Casimir bounds for Cr₈Cu₃ as a wheel of 10 with spokes to alternate sites

Sites 1, 2, 3, 5…9 are Cr³⁺ (s = 3/2); sites 4, 10, 11 are Cu²⁺ (s = 1/2). H = Σ J Sᵢ·Sⱼ over 15 bonds (model values, cm⁻¹):
J = 10 on 1–10, 1–11, 3–4, 3–11, 4–5, 5–11, 7–11, 9–10, 9–11
J = 8 on 1–2, 2–3, 5–6, 6–7, 7–8, 8–9
Bound E₀, the lowest of its 524,288 energies, by splitting H into solvable pieces.

Bounds are rounded outwards (lower ones down, upper ones up). Gaps, the slack and its shares come from the printed numbers.

If H is a sum of pieces, E₀ is at least the sum of their lowest eigenvalues. S(A) sums the spins on the sites A, so S(A)² = Σ s(s+1) + 2Σ Sᵢ·Sⱼ. Two such spins of sizes a and b, coupled to c (written a ⊗ b → c), have S(A)·S(B) = [c(c+1) − a(a+1) − b(b+1)]/2. Images are under (1 3)(4 10)(5 9)(6 8).

Minimizing each bond, E₀ ≥ −6×8×(3/2)×(3/2 + 1) − 9×10×(1/2)×(3/2 + 1) = −292.5. That would need S₇·S(6,8,11) = −2×3.75 − 1.25 = −8.75, below its minimum −6.75.

A star is a site with some of its neighbours. A linear program shares the couplings among stars:
  10 S₁₁·S(1,3,5,7,9) ≥ −10×(1/2)×(15/2 + 1) = −42.5
  8 S₂·S(1,3) ≥ −8×(3/2)×(3 + 1) = −48
  10 S₄·S(3,5) ≥ −10×(1/2)×(3 + 1) = −20; likewise S₁₀·S(1,9)
  8 S₆·S(5,7) ≥ −8×(3/2)×(3 + 1) = −48; likewise S₈·S(7,9)
So E₀ ≥ −42.5 − 48 − 2×20 − 2×48 = −226.5. Bicliques such as S(1,3)·S(2,11) gain nothing.

Any state's mean energy bounds E₀ from above. A collinear state with 2, 4, 6, 8, 10, 11 down satisfies every bond and gives −6×18 − 9×7.5 = −175.5. In a coupled state Sᵢ acts as gᵢS(A) (projection theorem), with g = 1 at first. Joining A to B adds the energy K times the product S(A)·S(B), where K = Σ J gᵢgⱼ over the bonds between them:
  Align S(1,3) to 3: g = 1/2.
  Align S(4,10,11) to 3/2: g = 1/3.
  Align S(5,7) to 3: g = 1/2.
  S(5,7) with S₆, 3 ⊗ 3/2 → 3/2: product (3.75 − 12 − 3.75)/2 = −6, K = 2×8×(1/2) = 8, energy −48; g scales by (12 − 6)/3.75 = 8/5 and −3/5.
  S(1,3) with S₂, 3 ⊗ 3/2 → 3/2: product (3.75 − 12 − 3.75)/2 = −6, K = 2×8×(1/2) = 8, energy −48; g scales by (12 − 6)/3.75 = 8/5 and −3/5.
  S(5,6,7) with S₉, 3/2 ⊗ 3/2 → 3: product (12 − 3.75 − 3.75)/2 = 2.25, K = 0, energy 0; g scales by 1/2 and 1/2.
  S(5,6,7,9) with S₈, 3 ⊗ 3/2 → 3/2: product (3.75 − 12 − 3.75)/2 = −6, K = 8×(2/5) + 8×(1/2) = 7.2, energy −43.2; g scales by (12 − 6)/3.75 = 8/5 and −3/5.
  S(1,2,3) with S(5…9), 3/2 ⊗ 3/2 → 3: product (12 − 3.75 − 3.75)/2 = 2.25, K = 0, energy 0; g scales by 1/2 and 1/2.
  S(1,2,3,5…9) with S(4,10,11), 3 ⊗ 3/2 → 3/2: product (3.75 − 12 − 3.75)/2 = −6, K = 6×10×(1/3)×(2/5) + 3×10×(8/25)×(1/3) = 11.2, energy −67.2.
So E₀ ≤ −2×48 − 43.2 − 67.2 = −206.4, with S = 3/2.

method | certified E₀ | relative gap to −217.17
15 bonds | ≥ −292.50 | 35%
+ 51 stars | ≥ −226.50 | 4.3%
+ 5 bicliques | ≥ −226.50 | 4.3%
+ mixtures of S(A)², S(B)², S(A)·S(B) on pairs, ≤ 6 connected sites, stars or bicliques (0.4 s) | ≥ −226.50 | 4.3%
SDP, ⟨O†O⟩ ≥ 0 for O linear in the spins (31 moments, <0.1 s) | ≥ −330.94 | 52%
SDP, O quadratic (742 moments, 0.5 s) | ≥ −218.26 | 0.50%
collinear | ≤ −175.50 | 19%
coupled | ≤ −206.40 | 5.0%
matrix-product state (80 multiplets kept, S = 3/2, 1 s) | ≤ −217.17 | 0

Uncertified ⟨Sᵢ·Sⱼ⟩, averaged over images, in the matrix-product state (coupled state in brackets): −2.93 (−3.00) on 1–2, −0.96 (−0.80) on 1–10, −0.80 (−0.80) on 1–11, −0.95 (−0.72) on 4–5, −2.99 (−3.00) on 5–6, −0.80 (−0.72) on 5–11, −2.77 (−2.70) on 6–7, −0.79 (−0.64) on 7–11. The last split's slack, −217.17 + 226.5 = 9.33, divides among its pieces by how far their means in that state (from unrounded correlations) exceed their minima:
piece | mean | minimum | share with images
8 S₆·S(5,7) | −46.09 | −48 | 41%
10 S₁₁·S(1,3,5,7,9) | −40.03 | −42.5 | 26%
10 S₄·S(3,5) | −19.05 | −20 | 20%
8 S₂·S(1,3) | −46.86 | −48 | 12%
Rounding makes the shares total 99%.